Order of two Bloch levels at M in a tetragonal lattice with space group P4₂cm

A particle in the infinite continuum has H = −∇² + V, with

V = 0.3 C₁ − 0.8 C₂ + 0.4 C₃
C₁ = cos x + cos y
C₂ = sin x sin y cos z
C₃ = sin 2z

The coordinates are the phases bᵢ·r of the cell's reciprocal basis, so ∇² = ∂x² + ∂y² + 0.75∂z², with energies in units of ħ²b₁²/2m. Reciprocal vectors G = (h, j, l) have integer entries, and |G|² = h² + j² + 0.75l².

At Bloch vector k = (1/2, 1/2, 0), sector A is even under (x, y, z) → (y, x, z), and odd under (−x, y, z + π). Sector B is even under (−x, y, z + π), and odd under (x, −y, z + π). Bound their lowest levels, E_A and E_B, and Δ = E_B − E_A.

Bounds are rounded outwards (lower ones down, upper ones up). Percentages and bounds on Δ come from the printed numbers.

Term by term V ≥ −(0.3×2 + 0.8×1 + 0.4×1) = −1.8, and subdividing the cell proves V ≥ v = −1.18.

Sector A has symmetrized waves of kinetic energy 0.5, 1.25, 1.25, …, of which twelve are needed.

function | kinetic energy t | mean square
f₁ = sin(x/2) sin(y/2) | 0.5 | 1/4
f₂ = cos(x/2) cos(y/2) cos z | 1.25 | 1/8
f₃ = cos(x/2) cos(y/2) sin z | 1.25 | 1/8
f₄ = sin(3x/2) sin(y/2) + sin(x/2) sin(3y/2) | 2.5 | 1/2
f₅ = cos(3x/2) cos(y/2) cos z + cos(x/2) cos(3y/2) cos z | 3.25 | 1/4
f₆ = sin(x/2) sin(y/2) cos 2z | 3.5 | 1/8
f₇ = sin(x/2) sin(y/2) sin 2z | 3.5 | 1/8
f₈ = sin(3x/2) sin(3y/2) | 4.5 | 1/4
f₉ = cos(3x/2) cos(3y/2) cos z | 5.25 | 1/8
f₁₀ = sin(3x/2) sin(y/2) cos 2z + sin(x/2) sin(3y/2) cos 2z | 5.5 | 1/4
f₁₁ = cos(x/2) cos(y/2) sin 3z | 7.25 | 1/8
f₁₂ = sin(3x/2) sin(3y/2) cos 2z | 7.5 | 1/8

C₁f₁ = −f₁ + (1/2) f₄
C₂f₁ = (1/4) f₂ − (1/4) f₅ + (1/4) f₉
C₃f₁ = f₇
Vf₁ = −0.3 f₁ − 0.2 f₂ + 0.15 f₄ + 0.2 f₅ + 0.4 f₇ − 0.2 f₉
C₁f₂ = f₂ + (1/2) f₅
C₂f₂ = (1/8) f₁ + (1/8) f₄ + (1/8) f₆ + (1/8) f₈ + (1/8) f₁₀ + (1/8) f₁₂
C₃f₂ = (1/2) f₃ + (1/2) f₁₁
Vf₂ = −0.1 f₁ + 0.3 f₂ + 0.2 f₃ − 0.1 f₄ + 0.15 f₅ − 0.1 f₆ − 0.1 f₈ − 0.1 f₁₀ + 0.2 f₁₁ − 0.1 f₁₂

So f₁ has energy θ = 0.5 − 0.3 = 0.2, and squared couplings (after normalization) w₂ = 0.2²/2 = 0.02, w₄ = 0.15²×2 = 0.045, w₅ = 0.2² = 0.04, w₇ = 0.4²/2 = 0.08 and w₉ = 0.2²/2 = 0.02. Orthogonal to f₁ and f₂, H ≥ t + v ≥ 1.25 − 1.18 = 0.07. So E = 0.036 is a lower bound if the Schur complement of H − E on f₁ and f₂ is nonnegative. Each other function lowers that by at most the product of its couplings over t + v − E, which leaves 1/4 × [[a, b], [b, c]], with
a = 0.164 − 0.045/1.284 − 0.04/2.034 − 0.08/2.284 − 0.02/4.034 ≥ 0.0693
c = 0.757 − 0.02/0.034 − 0.02/1.284 − 0.0225/2.034 − 0.005/2.284 − 0.01/3.284 − 0.01/4.284 − 0.02/6.034 − 0.005/6.284 ≥ 0.1304
|b| = |−0.1 + 0.03/1.284 − 0.03/2.034| ≤ 0.0914
As a > 0 and ac ≥ b², E_A ≥ 0.036. From above, f₁ + u f₂ has energy (0.2 − 0.2 u + 0.775 u²)/(1 + 0.5 u²), and u = 0.15 gives E_A ≤ 0.186.

Sector B starts at t = 0.5, 1.25, 1.25, …, of which 15 are needed.

function | t | mean square
g₁ = cos(x/2) sin(y/2) | 0.5 | 1/4
g₂ = sin(x/2) cos(y/2) sin z | 1.25 | 1/8
g₃ = sin(x/2) cos(y/2) cos z | 1.25 | 1/8
g₄ = cos(3x/2) sin(y/2) | 2.5 | 1/4
g₅ = cos(x/2) sin(3y/2) | 2.5 | 1/4
g₆ = sin(3x/2) cos(y/2) cos z | 3.25 | 1/8
g₇ = sin(x/2) cos(3y/2) cos z | 3.25 | 1/8
g₈ = cos(x/2) sin(y/2) sin 2z | 3.5 | 1/8
g₉ = cos(x/2) sin(y/2) cos 2z | 3.5 | 1/8
g₁₀ = cos(3x/2) sin(3y/2) | 4.5 | 1/4
g₁₁ = sin(3x/2) cos(3y/2) cos z | 5.25 | 1/8
g₁₂ = cos(3x/2) sin(y/2) cos 2z | 5.5 | 1/8
g₁₃ = cos(x/2) sin(3y/2) cos 2z | 5.5 | 1/8
g₁₄ = sin(x/2) cos(y/2) sin 3z | 7.25 | 1/8
g₁₅ = cos(3x/2) sin(3y/2) cos 2z | 7.5 | 1/8

C₁g₁ = (1/2) g₄ + (1/2) g₅
C₂g₁ = (1/4) g₃ + (1/4) g₆ − (1/4) g₇ − (1/4) g₁₁
C₃g₁ = g₈
Vg₁ = −0.2 g₃ + 0.15 g₄ + 0.15 g₅ − 0.2 g₆ + 0.2 g₇ + 0.4 g₈ + 0.2 g₁₁
C₁g₃ = (1/2) g₆ + (1/2) g₇
C₂g₃ = (1/8) g₁ − (1/8) g₄ + (1/8) g₅ + (1/8) g₉ − (1/8) g₁₀ − (1/8) g₁₂ + (1/8) g₁₃ − (1/8) g₁₅
C₃g₃ = (1/2) g₂ + (1/2) g₁₄
Vg₃ = −0.1 g₁ + 0.2 g₂ + 0.1 g₄ − 0.1 g₅ + 0.15 g₆ + 0.15 g₇ − 0.1 g₉ + 0.1 g₁₀ + 0.1 g₁₂ − 0.1 g₁₃ + 0.2 g₁₄ + 0.1 g₁₅

Here θ = 0.5, and w₃ = 0.2²/2 = 0.02, w₄ = 0.15² = 0.0225, w₅ = 0.15² = 0.0225, w₆ = 0.2²/2 = 0.02, w₇ = 0.2²/2 = 0.02, w₈ = 0.4²/2 = 0.08 and w₁₁ = 0.2²/2 = 0.02. Keeping g₁ and g₃, with E = 0.033 below 1.25 − 1.18:
a = 0.467 − 0.045/1.287 − 0.04/2.037 − 0.08/2.287 − 0.02/4.037 ≥ 0.3724
c = 0.6085 − 0.02/0.037 − 0.02/1.287 − 0.0225/2.037 − 0.005/2.287 − 0.01/3.287 − 0.01/4.287 − 0.02/6.037 − 0.005/6.287 ≥ 0.0297
b = −0.1
As a > 0 and ac ≥ b², E_B ≥ 0.033. From above, g₁ + u g₃ has energy (0.5 − 0.2 u + 0.625 u²)/(1 + 0.5 u²), and u = 0.26 gives E_B ≤ 0.475.

So far −0.153 ≤ Δ ≤ 0.439, which leaves the order open. Now let P project on a sector's n functions of least kinetic energy, listed above or not. Ritz's upper bound ignores the rest. Schur's lower bound keeps the couplings to them, but lowers V to −1.18 among them. Aronszajn's lowers W = V + 1.18 ≥ 0 to WP(PWP)⁻¹PW, and also bounds the second level, which Temple's inequality needs.

sector | n | Ritz (upper) | Schur | Aronszajn | Temple | (upper − best lower)/splitting | time
A | 1 | 0.20 | −0.06 | −0.03 | no bound | 82% | 5 ms
A | 3 | 0.186 | 0.089 | 0.098 | −0.005 | 31% | 5 ms
A | 8 | 0.1289 | 0.1216 | 0.1219 | 0.1034 | 2.5% | 5 ms
A | 18 | 0.12345 | 0.12320 | 0.12320 | 0.12168 | 0.089% | 6 ms
A | 41 | 0.1232331 | 0.1232314 | 0.1232315 | 0.1232140 | 0.00057% | 8 ms
B | 1 | 0.50 | 0.01 | 0.03 | no bound | 168% | 4 ms
B | 3 | 0.48 | 0.35 | 0.36 | 0.08 | 43% | 4 ms
B | 9 | 0.435 | 0.386 | 0.389 | 0.255 | 16% | 5 ms
B | 20 | 0.40389 | 0.40301 | 0.40304 | 0.39476 | 0.30% | 5 ms
B | 44 | 0.403188 | 0.403144 | 0.403144 | 0.402411 | 0.016% | 8 ms
B | 107 | 0.40314871 | 0.40314863 | 0.40314863 | 0.40314629 | 2.9×10⁻⁵% | 24 ms

Hence 0.27991553 ≤ Δ ≤ 0.27991721, and A is lower. Among all the levels at this k (uncertified), E_A is band 1 and E_B is shared by bands 2 and 3.

First-order perturbation theory gives Δ = 0.3. Second order gives 0.2 − 0.02/0.75 − 0.045/2 − 0.04/2.75 − 0.08/3 − 0.02/4.75 ≈ 0.10541 for A, which is provably too low, by about 6.4% of |Δ|. For B it gives 0.5 − 0.02/0.75 − 0.045/2 − 0.04/2.75 − 0.08/3 − 0.02/4.75 ≈ 0.40541, which is provably too high, by about 0.81% of |Δ|.

Against E_B ≈ 0.4031, at n = 9 the Ritz value, 0.4342, is 0.0311 too high and the Schur bound, 0.3867, is 0.0164 too low. The omitted part of the state has mean kinetic energy 3.7 and mean potential −0.1 (uncertified), where the bound assumes −1.18. Giving every omitted function the least of their kinetic energies, 3.5, makes the Schur bound 0.3807, which multiplies its error by 1.4. Using the floor −1.8 instead makes the Schur bound 0.3667, which multiplies its error by 2.2.